Ground-state bootstrap of a double well coupled to a harmonic mode

On the whole of ℝ², with ħ = 1, H = p_x² + 0.5p_y² + V and
  V = 0.5(x² − 1)² + 0.5y² + 0.5x²y².
Bound the ground energy E₀ on both sides.

Bounds, including derived ones, are rounded outwards (lower ones down, upper ones up). Widths and growth factors come from the printed numbers, and keep two significant digits.

Expanded, V = 0.5x⁴ + 0.5x²y² − x² + 0.5y² + 0.5. The ground state is invariant under y → −y and x → −x. The partial derivatives of V are
  V_x = 2x³ + xy² − 2x
  V_y = x²y + y
Stationarity, ⟨[H, O]⟩ = 0, gives
  O = xp_x: ⟨p_x²⟩ = ⟨x⁴⟩ + 0.5⟨x²y²⟩ − ⟨x²⟩
  O = yp_y: ⟨p_y²⟩ = ⟨x²y²⟩ + ⟨y²⟩
So E₀ = ⟨ε⟩, with ε = 1.5x⁴ + 1.5x²y² − 2x² + y² + 0.5.

Every state has ⟨O†O⟩ ≥ 0, and the ground state also has ⟨O†[H, O]⟩ ≥ 0, as O cannot lower its energy. For O = ∂_x + W, with a polynomial W, these are ⟨P⟩ ≥ 0 and ⟨N⟩ ≥ 0, where
  P = 0.5xV_x + W² − W_x, N = ½V_xx − 2WV_x + W_x² + 0.5W_y², and likewise in the other variables, with their own ⟨p²⟩ from above as the first term of P.

From below:
  O = ∂_x + 0.4x: P₁ = x⁴ + 0.5x²y² − 0.84x² − 0.4
  O = ∂_y + y: P₂ = x²y² + 2y² − 1
  ε − P₁ − 0.5P₂ = 0.5x⁴ + 0.5x²y² − 1.16x² + 1.4
This equals 0.7 + 0.5x²y² + vᵀGv, where the positive pivots of G's Gaussian elimination show that it is a sum of squares:
  v = (x², 1), G = [0.5, −0.58; −0.58, 0.7], pivots ≈ 0.50, 0.027
Hence E₀ ≥ 0.7.

From above:
  O = ∂_x + 2.1x: N₃ = −8.4x⁴ − 4.2x²y² + 11.4x² + 0.5y² + 3.41
  O = ∂_y + 1.6y: N₄ = −3.2x²y² + 0.5x² − 3.2y² + 1.78
  −ε − 0.19N₃ − 0.35N₄ = 0.096x⁴ + 0.418x²y² − 0.341x² + 0.025y² − 1.7709
This equals −2.1 + 0.025y² + 0.418x²y² + vᵀGv:
  v = (x², 1), G = [0.096, −0.1705; −0.1705, 0.3291], pivots ≈ 0.096, 0.026
Hence E₀ ≤ 2.1.

From below:
  O = ∂_x + 0.191x + 0.306x³ + 0.193xy²: P₅ = 0.093636x⁶ + 0.118116x⁴y² + 0.037249x²y⁴ + 1.116892x⁴ + 0.573726x²y² − 1.881519x² − 0.193y² − 0.191
  O = ∂_x + 0.187x + 0.302x³ + 0.221xy²: N₆ = −1.208x⁶ − 1.488x⁴y² − 0.442x²y⁴ + 1.280836x⁴ + 1.008134x²y² + 0.048841y⁴ + 4.086844x² + 0.582654y² − 0.965031
  O = ∂_y + 1.12y + 0.212x²y: P₇ = 0.044944x⁴y² + 1.47488x²y² − 0.212x² + 2.2544y² − 1.12
  O = ∂_y + 1.08y + 0.201x²y + 0.034y³: N₈ = −0.402x⁴y² − 0.068x²y⁴ + 0.0202005x⁴ − 2.379894x²y² − 0.062798y⁴ + 0.71708x² − 2.04984y² + 1.0832
  ε − 1.23P₅ − 0.0955N₆ − 0.592P₇ − 0.0745N₈ = 0.00019172x⁶ + 0.000163472x⁴y² + 0.00146073x²y⁴ + 0.00239806475x⁴ + 0.002213366x²y² + 0.0000141355y⁴ − 0.003943692x² − 0.000145177y² + 1.4094320605
This equals 1.407 + 0.002x²y² + Σ vᵀGv:
  v = (y², x², 1), G = [0.0000141355, 0.000106683, −0.0000725885; 0.000106683, 0.00239806475, −0.001971846; −0.0000725885, −0.001971846, 0.0024320605], pivots ≈ 1.4×10⁻⁵, 0.0016, 7.9×10⁻⁴
  v = (xy², x³), G = [0.00146073, 0.000081736; 0.000081736, 0.00019172], pivots ≈ 0.0015, 1.9×10⁻⁴
Hence E₀ ≥ 1.407.

Give weight 1 to x and y and weight 2 to each momentum. Both conditions, for all O up to a total weight, and stationarity, for products of two such O, form a semidefinite program in the moments. Its least and greatest ⟨H⟩ bound E₀, and its duals are checked exactly. The width between the bounds is relative to the zero-point energy, E₀ − min V ≈ 1.43.

constraints | free moments | lower | upper | width | seconds
⟨V⟩ with position moments only | 5 | 0 | none | — | 0.06
weight 2, without ⟨O†[H, O]⟩ ≥ 0 | 5 | 0.72 | none | — | 0.08
weight 2 (8 operators) | 5 | 0.72 | 2.06 | 0.94 | 0.1
weight 3 (16 operators) | 10 | 1.417 | 1.55 | 0.093 | 0.2
weight 4 (30 operators) | 16 | 1.428545 | 1.4304 | 0.0013 | 0.3
weight 5 (50 operators) | 25 | 1.42860677 | 1.428623 | 1.1×10⁻⁵ | 0.5
weight 6 (80 operators) | 35 | 1.42860715 | 1.42860719 | 2.8×10⁻⁸ | 1

Trial states give E₀ ≤ 1.4344 (Hartree product) and E₀ ≤ 1.42860717 (44 oscillator states a variable). The bootstrap's upper bound passes the first at weight 4.

With constraints left out at weight 4, each bound's distance from the opposite end of the best interval, [1.42860715, 1.42860717], grows by the factor in brackets:

restriction | lower | upper
momenta appear in no product | 1.410 (×300) | 1.87 (×250)
no product of two momenta | 1.42790 (×11) | 1.4336 (×2.8)
no O above weight 2 mixes variables | 1.4194 (×150) | 1.470 (×23)
⟨O†O⟩ only to weight 3 | 1.4225 (×98) | 1.489 (×34)
no O of weight 4 acts on x | 1.418 (×170) | 1.55 (×68)

The same constraints bound other means. The further columns are uncertified.

mean of | certified at weight 4 | a loose optimum at weight 2, without ⟨O†[H, O]⟩ ≥ 0 | Hartree product state
x² | [0.6130, 0.6150] | 1.180 | 0.61
y² | [0.40167, 0.40209] | 0.50 | 0.39
x²y² | [0.22377, 0.22468] | 0 within 10⁻⁴ | 0.24
x⁴ | [0.9447, 0.9476] | 1.392 | 0.93
p_x² | [0.4435, 0.4450] | 0.21 | 0.44

The loose optimum has ⟨x⁴⟩/⟨x²⟩² = 1.00, as if |x| took a single value, while the true ratio is in [2.497, 2.522]. O = y − 0.03x²y + 0.01y³ has zero mean, ⟨O[H, O]⟩ ≤ 0.495 and ⟨O²⟩ ≥ 0.3982, so E₁ − E₀ ≤ 1.244 (diagonalization gives 1.242). The harmonic approximation min V + ½Σω, with min V ≈ 0 and ω ≈ 1.41, 2.83, gives 2.12, which is provably too high.